Delsarte–Yudin and Cohn–Woo three-point bounds for 10 particles on the sphere S⁶ with the Gaussian core exp(−2r²)

N = 10 classical particles lie on the unit sphere in ℝ⁷, and r is the chord between two. The energy E sums exp(−2r²) over all 45 pairs, and E₀ is its minimum.

Bounds are rounded outwards (lower ones down, upper ones up). The percentages that pairs and triples leave or close come from the printed bounds.

With t = x·y = 1 − r²/2, a pair has f(t) = exp(4t − 4). The zonal polynomials of S⁶ are P₁ = t, P₂ = (7t² − 1)/6, P₃ = (3t³ − t)/2, P₄ = (33t⁴ − 18t² + 1)/16, … By the addition theorem, each structure factor S_k = 1 + (1/5) Σ_pairs P_k(t) is a sum of squares. For h = Σ c_k P_k,
E = 50 c₀ − 5 h(1) + Σ_pairs (f − h) + 5 Σ_(k≥1) c_k S_k,
so E₀ ≥ 50 c₀ − 5 h(1) if h ≤ f and c₁, c₂, … ≥ 0.

Where should h touch f? The uniform moments are ⟨t^j⟩ = 0, 1/7, 0, … If S₁ to S_m vanished, a particle's 9 partners would have Σ t^j = 10⟨t^j⟩ − 1 = −1, 3/7, −1, … up to j = m. Rule m, the Gauss or Radau quadrature for these sums, puts w partners at each root t of a polynomial. As f's derivatives are nonnegative, its Hermite interpolant there is an h ≤ f. Each has c_k ≥ 0, and proves E₀ ≥ 5 Σ w f. The last column is the rule's own 1 + Σ w P_(m+1)(t), which no real configuration can make negative. All entries are calculated from the unrounded t and w.
m | polynomial | t (w) | f(t) | lower bound | S_(m+1)
1 | 9t + 1 | −1/9 (9) | 0.01174 | 0.528 | −0.37
2 | (t + 1)(14t + 1) | −1 (0.38), −1/14 (8.62) | 0.0003355, 0.01376 | 0.5935 | 0.92
At m = 3, 7t² + 21t + 2 has a root outside (−1, 1). Rule 2 has S₄ = 1.9, S₅ = 0.43, S₆ = 1.2, S₇ = 0.74, S₈ = 1.5, and nothing negative up to k = 14, so by duality those degrees add nothing.

For an explicit h of degree 2, round the nodes to −1, −0.1, −0.1 (doubled where h is tangent). Calculated unrounded and shown to 5 decimals, f's divided differences are
order 0: 0.00034, 0.01228, 0.01228
order 1: 0.01327, 0.04911
order 2: 0.03982
h = 0.00034 + 0.01327(t + 1) + 0.03982(t + 1)(t + 0.1)
= 0.01759 + 0.05707t + 0.03982t²
= 0.02328 + 0.05707 P₁ + 0.03413 P₂.
Here f − h = (t + 1)(t + 0.1)² f⁽³⁾(ξ)/6 ≥ 0, h(1) = 0.11448 and E₀ ≥ 0.591.

Could real particles follow rule 2? Call its shells A, B. The polynomials ℓ_a = Σ ℓ_ak P_k that are 1 on shell a and 0 on the others are −0.0769 − 1.0769 P₁, 1.0769 + 1.0769 P₁. Sums of their products would be uniform averages, so a pair in shell c, at t, would carry 10 Σ ℓ_ak ℓ_bk P_k(t)/n_k − ℓ_a(1)δ_bc − ℓ_b(1)δ_ac triangles with the other sides a and b, where n_k = 1, 7 counts harmonics. The table uses the unrounded t and ℓ.
ab on c | Gram determinant | count
AA on A | −4 | 0.71
AB on A | −1.148 | −1.325
BB on A | −0.02 | 9.941
AA on B | −1.148 | −0.059
AB on B | −0.02 | 0.444
BB on B | 0.984 | 7.172
The count is negative for AB on A and AA on B. The count is positive, although a negative determinant forbids the triangle, for AA on A, BB on A and AB on B.

For three distinct particles x, y, z let u = x·y, v = x·z, p = y·z − uv and q = (1 − u²)(1 − v²). The zonal polynomials of the azimuths about x become Q₀ = 1, Q₁ = p, Q₂ = (6p² − q)/5, Q₃ = (8p³ − 3pq)/5, Q₄ = (80p⁴ − 48p²q + 3q²)/35, Q₅ = (24p⁵ − 20p³q + 3pq²)/7, … Averaged over triples, M_k[i, j] = 8⟨u^i v^j Q_k⟩ + ⟨u^(i+j) (1 − u²)^k⟩ is positive semidefinite, by the same addition theorem, and the Gram determinant requires q ≥ p². A semidefinite program adds this up to total degree D, and interval arithmetic verifies its bound.
D | moments | nearest shells t (w) with w > 0.06, uncertified | lower bound | seconds
4 | 10 | −1 (0.4), −0.25 (0.9), −0.05 (7.7) | 0.6066 | 0.2
6 | 22 | −0.89 (0.5), −0.11 (4.9), −1×10⁻⁵ (3.6) | 0.6169 | 0.3
8 | 40 | −0.87 (0.4), −0.4 (0.7), −0.04 (7.9) | 0.62852 | 0.2
10 | 66 | −0.88 (0.5), −0.2 (1.2), −0.09 (4.1), 0.02 (3.2) | 0.63108 | 1.0
12 | 101 | −0.92 (0.4), −0.17 (3.3), −0.003 (5.2) | 0.63121 | 1.2
14 | 146 | −0.93 (0.4), −0.18 (2.9), −0.13 (0.5), −0.01 (3.5), 0.02 (1.7) | 0.63124 | 2.3

The best of 1000 numerical descents has, numerically, 2 kinds of site (6 + 4). Its pairs lie at t = −1 (×2), −1/5 (×15), 0 (×28), where f = 0.0003355, 0.008230, 0.01832. Its verified energy gives 0.63124 ≤ E₀ ≤ 0.63696. Pairs alone leave 6.8% of the upper bound. Triples close 30.1% of that at D = 4, 53.8% at D = 6, 80.6% at D = 8, 86.5% at D = 10, 86.8% at D = 12 and 86.8% at D = 14, leaving 0.90%.

At D = 6 the gain over pairs (uncertified) falls to 19% without M₁ and 36% without M₂. It stays above 95% without any one of q ≥ p², M₀ and M₃. At D = 14, S₁ to S₄ are 0.0097, 0.056, 0.95, 1.7 in the relaxed optimum and 0, 0.11, 0.86, 1.8 in the trial. On the trial, the certificate's slack comes from M₂ (96%) and smaller terms (4%). No pair's slack can exceed the gap, so interval bounds on it show that a ground state has every r ≥ 0.21.